Quantum Max Cut on a triangle-free graph with 10 vertices and 13 edges

On 10 qubits, hᵢⱼ = (1 − SWAPᵢⱼ)/2 projects on a singlet. Bound the top eigenvalue λ of Σ hᵢⱼ over the 13 edges 1–2, 1–4, 2–3, 3–4, 3–7, 3–10, 4–5, 5–6, 6–7, 6–10, 7–8, 8–9, 9–10.

Bounds are rounded outwards (lower ones down, upper ones up). Percentages come from the printed bounds, and the share of λ that the matching achieves is rounded down.

Any state's score bounds λ from below. A maximum cut, {1,3,5,8,10} | {2,4,6,7,9}, misses 3–10, 6–7, and scores 11/2 as a product state. Singlets on the matching 1–4, 2–3, 5–6, 7–8, 9–10 leave 1/4 on the other edges, and score 5 + 8/4 = 7.

From above, a star of d edges has Σh ≤ (d+1)/2, so the positive parts of 2⟨h⟩ − 1 form a fractional matching. Its dual, yᵢ + yⱼ ≥ 1 with y = 1/2 on every vertex, gives λ ≤ (13 + 5)/2 = 9.

Squares of Hermitian operators are nonnegative, and expand by h² = h and {hᵢⱼ, hᵢₖ} = (hᵢⱼ + hᵢₖ − hⱼₖ)/2. Images are under (7 10)(8 9).
  (3 − 2(h₁,₂ + h₁,₄))² = 9 − 6(h₁,₂ + h₁,₄) − 2h₂,₄, weight 4
  (4 − 3h₁,₂ − 2h₂,₃)² = 16 − 12h₁,₂ − 9h₂,₃ − 3h₁,₃, weight 2
  (8 − 4h₂,₃ − 3(h₃,₄ + h₃,₇ + h₃,₁₀))² = 64 − 30h₂,₃ − 24(h₃,₄ + h₃,₇ + h₃,₁₀) − 6(h₂,₄ + h₂,₇ + h₂,₁₀) − 4.5(h₄,₇ + h₄,₁₀ + h₇,₁₀), weight 1
  (2 − (h₁,₄ + h₃,₄ + h₄,₅))² = 4 − 2(h₁,₄ + h₃,₄ + h₄,₅) − 0.5(h₁,₃ + h₁,₅ + h₃,₅), weight 12
  (3 − 2(h₄,₅ + h₅,₆))² = 9 − 6(h₄,₅ + h₅,₆) − 2h₄,₆, weight 4
  (2 − (h₅,₆ + h₆,₇ + h₆,₁₀))² = 4 − 2(h₅,₆ + h₆,₇ + h₆,₁₀) − 0.5(h₅,₇ + h₅,₁₀ + h₇,₁₀), weight 12
  (2 − (h₃,₇ + h₆,₇ + h₇,₈))² = 4 − 2(h₃,₇ + h₆,₇ + h₇,₈) − 0.5(h₃,₆ + h₃,₈ + h₆,₈), weight 12, 2 images
  (3 − 2(h₇,₈ + h₈,₉))² = 9 − 6(h₇,₈ + h₈,₉) − 2h₇,₉, weight 4, 2 images
The weighted sum is ≥ 0, with constant 4×9 + 2×16 + 64 + 12×4 + 4×9 + 12×4 + 2×12×4 + 2×4×9 = 432. Dropping non-edges, each coefficient of −h should reach 48:
  1–2: 4×6 + 2×12 = 48
  1–4: 4×6 + 12×2 = 48
  2–3: 2×9 + 30 = 48
  3–4: 24 + 12×2 = 48
  3–7, 3–10: 24 + 12×2 = 48
  4–5: 12×2 + 4×6 = 48
  5–6: 4×6 + 12×2 = 48
  6–7, 6–10: 2×12×2 = 48
  7–8, 9–10: 12×2 + 4×6 = 48
  8–9: 2×4×6 = 48
So λ ≤ 432/48 = 9.

Diagonalization certifies 7.92250 ≤ λ ≤ 7.92251. Measured from the lower end, the stars are 14% off and these squares 14%. At level k of a hierarchy, a semidefinite program finds the best sum of squares of degree-k polynomials in Paulis or swaps:
  Pauli level 1 (31 moments): λ ≤ 11.1851, 41% off
  swap level 1 (385 moments, 0.1 s): λ ≤ 8.2227, 3.8% off
  Pauli level 2 (385 moments, 0.3 s): λ ≤ 8.0057, 1.1% off
  swap level 1 plus products of two edges (1017 moments, 2 s): λ ≤ 7.92252, <0.001% off

Uncertified ⟨h⟩ at swap level 1 (in brackets, the top eigenstate), for one edge of each symmetry class: 0.78 (0.72) on 1–2, 0.68 (0.75) on 1–4, 0.66 (0.74) on 2–3, 0.58 (0.69) on 3–4, 0.51 (0.37) on 3–7, 0.62 (0.39) on 4–5, 0.70 (0.91) on 5–6, 0.57 (0.39) on 6–7, 0.72 (0.93) on 7–8, 0.60 (0.35) on 8–9. The relaxation puts 4.057 on the 10 pairs within {6…10}, where a total spin ≥ 1/2 allows (5 − 1)(5 + 3)/8 = 4. That constraint alone gives 8.2125, closing 3% of the gap. Summed before rounding, the relaxation puts 3.182 on 6–7, 6–10, 7–8, 8–9, 9–10, whose top eigenvalue is ≈ 3.118. That constraint alone gives 8.2092, closing 4% of the gap.

Total spin 5 scores 0. For each lower total spin S, the top eigenvalue, and its bound from swap level 1 with ⟨hS²⟩ = S(S+1)⟨h⟩ imposed:
  S = 4, irrep [9,1], dimension 10 − 1 = 9: 2.902; bound 2.902
  S = 3, irrep [8,2], dimension 45 − 10 = 35: 4.936; bound 5.140
  S = 2, irrep [7,3], dimension 120 − 45 = 75: 6.477; bound 6.859
  S = 1, irrep [6,4], dimension 210 − 120 = 90: 7.684; bound 7.912
  S = 0, irrep [5,5], dimension 252 − 210 = 42: 7.923; bound 8.160
Only S = 0 has a bound reaching λ.

By the printed squares alone, the matching achieves 7/9 ≥ 77.7% of λ.